28 free fermions in a polyomino of 16 squares

· · A B · ·
C D E F G ·
H I J K L M
N O P · · ·

A to P are unit squares. Spinless fermions fill the lowest 28 levels λₙ of the continuum −∇² in their union, which has hard walls. Bound each level and the total energy. Which particle numbers close a shell?

Bounds, including those on the gaps between levels, are rounded outwards (lower ones down, upper ones up). Gaps and percentages come from the printed bounds.

With area 16, the Li–Yau bound on the sum is 2π×28²/16 ≥ 307.8. Cutting the region into rectangles, and freeing each side that isn't entirely wall, lowers every level. A rectangle's levels are π² times the sum of (half-waves/length)² along x and y:

piece | size | hard on | levels/π²
AB | 2×1 | left, right, top | (1/2)² + (1/2)² = 1/2; 1 + (1/2)² = 5/4; too high: (1/2)² + (3/2)² = 5/2
CDEHIJNOP | 3×3 | left, bottom | (1/6)² + (1/6)² = 1/18; (1/6)² + (1/2)² = 5/18; (1/2)² + (1/6)² = 5/18; (1/2)² + (1/2)² = 1/2; (1/6)² + (5/6)² = 13/18; (5/6)² + (1/6)² = 13/18; (1/2)² + (5/6)² = 17/18; (5/6)² + (1/2)² = 17/18; (1/6)² + (7/6)² = 25/18; (5/6)² + (5/6)² = 25/18; (7/6)² + (1/6)² = 25/18; (1/2)² + (7/6)² = 29/18; (7/6)² + (1/2)² = 29/18; (5/6)² + (7/6)² = 37/18; (7/6)² + (5/6)² = 37/18; (1/6)² + (3/2)² = 41/18; (3/2)² + (1/6)² = 41/18; too high: (1/2)² + (3/2)² = 5/2
FGKL | 2×2 | bottom | 0 + (1/4)² = 1/16; (1/2)² + (1/4)² = 5/16; 0 + (3/4)² = 9/16; (1/2)² + (3/4)² = 13/16; 1 + (1/4)² = 17/16; 0 + (5/4)² = 25/16; 1 + (3/4)² = 25/16; (1/2)² + (5/4)² = 29/16; too high: (3/2)² + (1/4)² = 37/16
M | 1×1 | right, bottom, top | (1/2)² + 1 = 5/4; too high: (3/2)² + 1 = 13/4

Hard partitions raise every level:

piece | size | levels/π²
AB | 2×1 | (1/2)² + 1 = 5/4; 1 + 1 = 2; too high: (3/2)² + 1 = 13/4
CDEHIJNOP | 3×3 | (1/3)² + (1/3)² = 2/9; (1/3)² + (2/3)² = 5/9; (2/3)² + (1/3)² = 5/9; (2/3)² + (2/3)² = 8/9; (1/3)² + 1 = 10/9; 1 + (1/3)² = 10/9; (2/3)² + 1 = 13/9; 1 + (2/3)² = 13/9; (1/3)² + (4/3)² = 17/9; (4/3)² + (1/3)² = 17/9; 1 + 1 = 2; (2/3)² + (4/3)² = 20/9; (4/3)² + (2/3)² = 20/9; 1 + (4/3)² = 25/9; (4/3)² + 1 = 25/9; (1/3)² + (5/3)² = 26/9; (5/3)² + (1/3)² = 26/9; (2/3)² + (5/3)² = 29/9; (5/3)² + (2/3)² = 29/9; too high: (4/3)² + (4/3)² = 32/9
FGKL | 2×2 | (1/2)² + (1/2)² = 1/2; (1/2)² + 1 = 5/4; 1 + (1/2)² = 5/4; 1 + 1 = 2; (1/2)² + (3/2)² = 5/2; (3/2)² + (1/2)² = 5/2; too high: 1 + (3/2)² = 13/4
M | 1×1 | 1 + 1 = 2; too high: 1 + 2² = 5

Crouzeix–Raviart levels μₙ on triangles of diameter at most h give 1/λₙ ≤ 1/μₙ + (0.1893h)² (Liu). This proves λ₃₁ ≥ 30.3, which lets the Lehmann–Goerisch method turn 30 piecewise polynomial Ritz functions into lower bounds. Level by level, there are four lower bounds and two upper ones:

n | ≥ cut | ≥ enclosing 6×4 box | ≥ Liu | ≥ Lehmann | ≤ Ritz | ≤ partitioned
1 | 0.54 | 0.89 | 1.69 | 1.69762 | 1.69764 | 2.20
2 | 0.61 | 1.71 | 2.84 | 2.85662 | 2.85663 | 4.94
3 | 2.74 | 2.74 | 4.88 | 4.90235 | 4.90236 | 5.49
4 | 2.74 | 3.08 | 5.13 | 5.15178 | 5.15180 | 5.49
5 | 3.08 | 3.56 | 5.82 | 5.84486 | 5.84487 | 8.78
6 | 4.93 | 4.93 | 7.76 | 7.79815 | 7.79816 | 10.97
7 | 4.93 | 5.00 | 8.55 | 8.60251 | 8.60253 | 10.97
8 | 5.55 | 5.82 | 9.86 | 9.93872 | 9.93875 | 12.34
9 | 7.12 | 6.64 | 10.60 | 10.65738 | 10.65740 | 12.34
10 | 7.12 | 6.85 | 11.43 | 11.49631 | 11.49633 | 12.34
11 | 8.01 | 7.47 | 12.15 | 12.22300 | 12.22302 | 14.26
12 | 9.32 | 8.01 | 12.71 | 12.79726 | 12.79729 | 14.26
13 | 9.32 | 9.32 | 13.99 | 14.07529 | 14.07530 | 18.65
14 | 10.48 | 9.93 | 15.29 | 15.40045 | 15.40048 | 18.65
15 | 12.33 | 10.14 | 15.85 | 15.94835 | 15.94837 | 19.74
16 | 12.33 | 10.48 | 16.68 | 16.80666 | 16.80669 | 19.74
17 | 13.70 | 10.96 | 17.77 | 17.95545 | 17.95551 | 19.74
18 | 13.70 | 12.33 | 19.19 | 19.37486 | 19.37491 | 19.74
19 | 13.70 | 12.33 | 19.60 | 19.73920 | 19.73921 | 21.94
20 | 15.42 | 12.40 | 20.03 | 20.21228 | 20.21231 | 21.94
21 | 15.42 | 14.05 | 21.44 | 21.63944 | 21.63951 | 24.68
22 | 15.90 | 14.25 | 21.90 | 22.10962 | 22.10974 | 24.68
23 | 15.90 | 15.42 | 22.42 | 22.67737 | 22.67754 | 27.42
24 | 17.88 | 15.69 | 24.63 | 24.89791 | 24.89819 | 27.42
25 | 20.28 | 15.90 | 25.68 | 25.98090 | 25.98133 | 28.52
26 | 20.28 | 16.51 | 26.45 | 26.75814 | 26.75878 | 28.52
27 | 22.48 | 16.72 | 26.76 | 27.09369 | 27.09444 | 31.81
28 | 22.48 | 17.88 | 27.36 | 27.65653 | 27.65764 | 31.81

Below, bracketing sums the cut and partitioned columns, and the finer Liu row and the last row sum theirs. The other rows are separate runs. Rows with a polynomial degree use Lehmann–Goerisch and Ritz, on meshes that are plain or graded towards the re-entrant corners. Liu's totals are compared with the last upper bound.

method | size | total ≥ | total ≤ | gap/upper | time
bracketing | 4 and 4 pieces | 308 | 500 | 38% | –
Liu, h = 0.35 | 728 edges | 382.3 | – | 12% | 90 ms
Liu, h = 0.088 | 12128 edges | 428.4 | – | 0.90% | 2.6 s
degree 2 | 217 functions | no bound, as Ritz value 30 is 31.24 | 449.3 | – | 10 ms
degree 3 | 517 functions | 425.9 | 433.4 | 1.7% | 60 ms
degree 3, graded | 925 functions | 429.2 | 432.9 | 0.85% | 0.1 s
degree 5, graded | 3821 functions | 432.2927 | 432.2968 | 0.00095% | 0.5 s

With λ₂₉ ≥ 28.35927, the lower bounds' mean spacing is 0.952. The widest proved gaps follow 23 particles (at least 2.22, or 2.3 spacings), two particles (at least 2.04, or 2.1 spacings) and five particles (at least 1.95, or 2.0 spacings). Even the narrowest, after three particles, is at least 0.24, so all 28 levels are simple.